Certified correlations of a spin-½ Heisenberg strip with five sites, one square and one pentagon per cell

Each cell n ∈ ℤ has spins aₙ, bₙ, cₙ, dₙ and fₙ of length ½ (ħ = 1), and

H = Σₙ [aₙ·bₙ + dₙ·fₙ + aₙ·cₙ + cₙ·fₙ + bₙ·dₙ + cₙ·aₙ₊₁ + fₙ·cₙ₊₁].

Bound the mean of O = fₙ·aₙ₊₁, averaged over n, in every ground state, and then other correlations.

Bounds are rounded outwards (lower ones down, upper ones up). Widths come from the printed bounds.

The spectrum of O runs from −0.75 to 0.25. A matrix-product state of bond dimension χ = 48 has energy at most U = −2.4188 per cell. A ground state of H is a trial state for H + tΣₙO, so if that operator's energy is at least L(t), then t⟨O⟩ ≥ L(t) − U.

For t = 2, that operator is the sum of the translates of

K = a₂·b₂ + d₂·f₂ + a₂·c₂ + c₂·f₂ + b₂·d₂ + c₂·a₃ + f₁·c₂ + f₁·a₂ + f₂·a₃.

The sectors of K begin at −2.831 for total spin ½, −1.966 for 3/2, −0.349 for 5/2 and 2.25 for 7/2. So ⟨O⟩ ≥ (−2.831 + 2.4188)/2 ≥ −0.207.

Averaged over translations, any state's density matrix on the consecutive sites b₁, c₁, d₁, f₁, a₂, b₂, c₂, d₂, f₂, a₃, b₃ (written b₁…b₃) has equal marginals on its first and last six spins. Minimizing the energy over all such matrices, at round values of t picked with hindsight from the optimization below, gives:

t | L(t) | ⟨O⟩
−5 | −3.617 | ≤ 0.240
−2 | −2.899 | ≤ 0.241
−1 | −2.679 | ≤ 0.261
0.5 | −2.435 | ≥ −0.033
1 | −2.424 | ≥ −0.006
2 | −2.595 | ≥ −0.089

With t optimized for each side, and shown rounded, the interval closes as follows. Each row rests on separate certificates, which are not printed. Widths are fractions of the operator's spectral range.

best cluster tried of each length, by L(0) | L(0) | best t (lower, upper) | ⟨O⟩ | width | time
f₁…a₃ | −2.738 | 2.202, −28 | −0.205 to 0.25 | 46% | 0.09 s
d₁…a₃ | −2.683 | 1.928, −14.5 | −0.191 to 0.248 | 44% | 0.1 s
d₁…b₃ | −2.574 | 1.194, −7.9 | −0.113 to 0.247 | 36% | 0.2 s
c₁…b₃ | −2.515 | 0.926, −4.5 | −0.022 to 0.243 | 27% | 0.7 s
b₁…b₃ | −2.495 | 0.848, −3.0 | −0.002 to 0.238 | 24% | 3 s

Without any U, b₁…b₃ allows −0.75 to 0.25; with U = −1.454 (χ = 1), −0.535 to 0.25; with U = −1.995 (χ = 2), −0.300 to 0.25; with U = −2.302 (χ = 4), −0.113 to 0.25; with U = −2.373 (χ = 8), −0.051 to 0.248.

The same method bounds other means. The last two columns, from the density matrix that gives L(0) and from the trial state, are uncertified.

operator | spectral range | proved on b₁…b₃ | width | at L(0) | trial state
aₙ·bₙ | 1 | −0.591 to −0.138 | 45% | −0.409 | −0.387
aₙ·cₙ | 1 | −0.435 to −0.012 | 42% | −0.210 | −0.224
bₙ·dₙ | 1 | −0.642 to −0.234 | 41% | −0.460 | −0.436
cₙ·aₙ₊₁ | 1 | −0.574 to −0.199 | 38% | −0.409 | −0.380
bₙ·cₙ | 1 | −0.114 to 0.172 | 29% | 0.044 | 0.048
fₙ·aₙ₊₁ | 1 | −0.002 to 0.238 | 24% | 0.149 | 0.148
dₙ·aₙ₊₁ | 1 | −0.280 to 0.116 | 40% | −0.063 | −0.058
aₙ·dₙ | 1 | −0.068 to 0.247 | 32% | 0.156 | 0.129
dₙ·bₙ₊₁ | 1 | −0.259 to 0.181 | 44% | −0.018 | −0.011

The signs of ⟨bₙ·cₙ⟩, ⟨fₙ·aₙ₊₁⟩, ⟨dₙ·aₙ₊₁⟩, ⟨aₙ·dₙ⟩ and ⟨dₙ·bₙ₊₁⟩ stay open.